Is there a gap in a qubit chain with the moves 0110 ↔ 1010 and 0111 ↔ 1011 ↔ 1101?

Each site of an infinite chain has the states |0⟩, |1⟩, and H = Σhᵢ, where hᵢ acts on 4 consecutive sites as 2P₁ + 3P₂ + (1/2)P₃, with orthogonal projectors on
P₁: 2|0110⟩ − |1010⟩
P₂: |0111⟩ − |1011⟩ + 2|1101⟩
P₃: the span of |0100⟩, |0101⟩, |1110⟩
Bound Δ, the infimum of the positive spectrum over all finite defects and domain walls between zero-energy states.

All bounds are rounded outwards (lower ones down, upper ones up). The percentage width comes from the printed bounds, as does the percentage after “at least”, which is rounded down.

The moves conserve the count N(1). Up to period 3, the repeating patterns on which no term acts are 0 and 1.

Upper bounds. H maps a finite defect in such patterns only to other shapes and positions of it, and any positive level among these is at least Δ (z is the Bloch phase per step, tried at ±1). A search of hundreds of defects for low levels gave these examples:
- …111 0 111… only hops, in steps of 1. On it 2H = 7 − 3z − 3z⁻¹ + 2z² + 2z⁻². At z = 1 this is 5/2.
- …000 11 000… and …000 101 000… form a closed class, which stays in place. On it 5H = [[8,−4], [−4,7]]. Here the lowest level is (15 − √65)/10 ≤ 0.6938.
- …111 000… cannot move. On it H = 1/2.
- …000 111… reaches more than 1000 shapes. Keeping 3, 10, 40, 200, 1000 of them, always adding the narrowest neighbour (widths up to 3, 5, 7, 10, 12), and minimizing ⟨H²⟩/⟨H⟩, which ignores zero modes, gives Δ ≤ 1.03, 0.284, 0.169, 0.1511, 0.15019.

On 5 sites, h₁+h₂ splits the strings on which it acts into connected classes:
00100 (and 5 more with this spectrum): 1/2
00110 01010 (and 1 more with this spectrum): [[16,−8], [−8,9]]/10, characteristic polynomial 10x² − 25x + 8, eigenvalues (25 − √305)/20, (25 + √305)/20
00111 01011 01101 10101: [[5,−5,10,0], [−5,10,−10,0], [10,−10,36,−8], [0,0,−8,9]]/10, characteristic polynomial 40x⁴ − 240x³ + 304x² − 109x + 8, eigenvalues 0.0983, 0.442, 1.04, 4.42
01110 10110 11010: [[10,−5,10], [−5,21,−18], [10,−18,24]]/10, characteristic polynomial 20x³ − 110x² + 101x − 18, eigenvalues 0.237, 0.865, 4.40
01111 10111 11011 11101: [[1,−1,2,0], [−1,2,−3,2], [2,−3,5,−2], [0,2,−2,5]]/2, characteristic polynomial x(8x³ − 52x² + 70x − 3), eigenvalues 0, 0.0443, 1.83, 4.63

On 7 sites, h₁+h₂+h₃+h₄ has these lowest classes:
0000100 (and 25 more with this spectrum): 1/2
0000110 0001010 (and 5 more with this spectrum): [[16,−8], [−8,9]]/10, characteristic polynomial 10x² − 25x + 8, eigenvalues (25 − √305)/20, (25 + √305)/20
0000111 0001011 0001101 0010101: [[5,−5,10,0], [−5,10,−10,0], [10,−10,36,−8], [0,0,−8,14]]/10, characteristic polynomial 20x⁴ − 130x³ + 203x² − 91x + 8, eigenvalues 0.116, 0.566, 1.38, 4.44
the 12 strings connected to 0001111: eigenvalues 0.118, 0.144, 0.557, 0.574, …
the 13 strings connected to 0011111: eigenvalues 0.108, 0.162, 0.232, 0.465, …
0111000 1011000 1101000 (and 1 more with this spectrum): [[10,−5,10], [−5,21,−18], [10,−18,29]]/10, characteristic polynomial 40x³ − 240x² + 264x − 73, eigenvalues 0.439, 0.891, 4.67
0111111 1011111 1101111 1110111 1111011 1111101: [[1,−1,2,0,0,0], [−1,2,−3,2,0,0], [2,−3,6,−3,2,0], [0,2,−3,7,−3,2], [0,0,2,−3,6,−2], [0,0,0,2,−2,5]]/2, characteristic polynomial 64x⁶ − 864x⁵ + 3856x⁴ − 6960x³ + 4604x² − 366x + 7, eigenvalues 0.0298, 0.0585, 1.54, 1.79, …

Lower bounds. Let εₘ be the least nonzero level of m consecutive terms with open ends. Terms more than 3 apart commute, so their products are ≥ 0, and ‖h‖ ≤ 3. Squaring the block and adding its translates, as Knabe did, then gives Δ ≥ (mεₘ − 3² × 3)/(m − 3), which no length below makes positive. More flexibly, a semidefinite program makes Σᵢⱼhᵢhⱼ/(m − |i − j|) − γΣhᵢ/m + Y⊗1 − 1⊗Y ≥ 0 on the block, where Y acts on the excited states of m − 1 terms, within each class of strings that they connect. Over all translates Y cancels and only distant products are missing, so H² ≥ γH and Δ ≥ γ.
m | largest matrix | εₘ ≥ | in the class of | unknowns in Y | γ | seconds
4 | 13 | 0.0298 | 0111111 | 118 | fails (≈ −0.15) | 0.06
5 | 25 | 0.0299 | 01111111 | 367 | 0.1430 | 0.4
6 | 44 | 0.0311 | 011111111 | 1138 | 0.1484 | 1
7 | 81 | 0.0312 | 0111111111 | 3693 | 0.14928 | 9
8 | 151 | 0.0313 | 01111111111 | – | not run | 0.1
9 | 269 | 0.0313 | 011111111111 | – | not run | 0.3

What mattered at m = 6. Each version of that inequality is limited by a worst block state (uncertified), whose products at distance 0, 1, … add up to about the best γ, in units of its energy. With Y = 0 it has 23, <1, 15, 60, 2, <1% of its energy on successive terms, whereas Y forces equal shares.
version | % of its energy in the leading parts of h | products by distance | γ
Y = 0 | P₂: 79, P₁: 12, P₃: 9 | 2.646, −1.454, 0.641, −3.223, 0.200, 0.034 | none
no products beyond distance 3 | P₃: 39, P₂: 34, P₁: 27 | 1.758, −1.826, 0.162, 0.039 | 0.132
full | P₃: 39, P₂: 34, P₁: 27 | 1.755, −1.833, 0.166, 0.049, 0.011, 0.001 | 0.1484

So 0.14928 ≤ Δ ≤ 0.15019, a width of 0.61% of the upper bound. The level ε₉ ≤ 0.0314, with 31, 29, 31, 5, 3, 1, <1, <1, ≈0% of its energy on successive terms, lies at least 78% below Δ: the ends put it inside the bulk gap.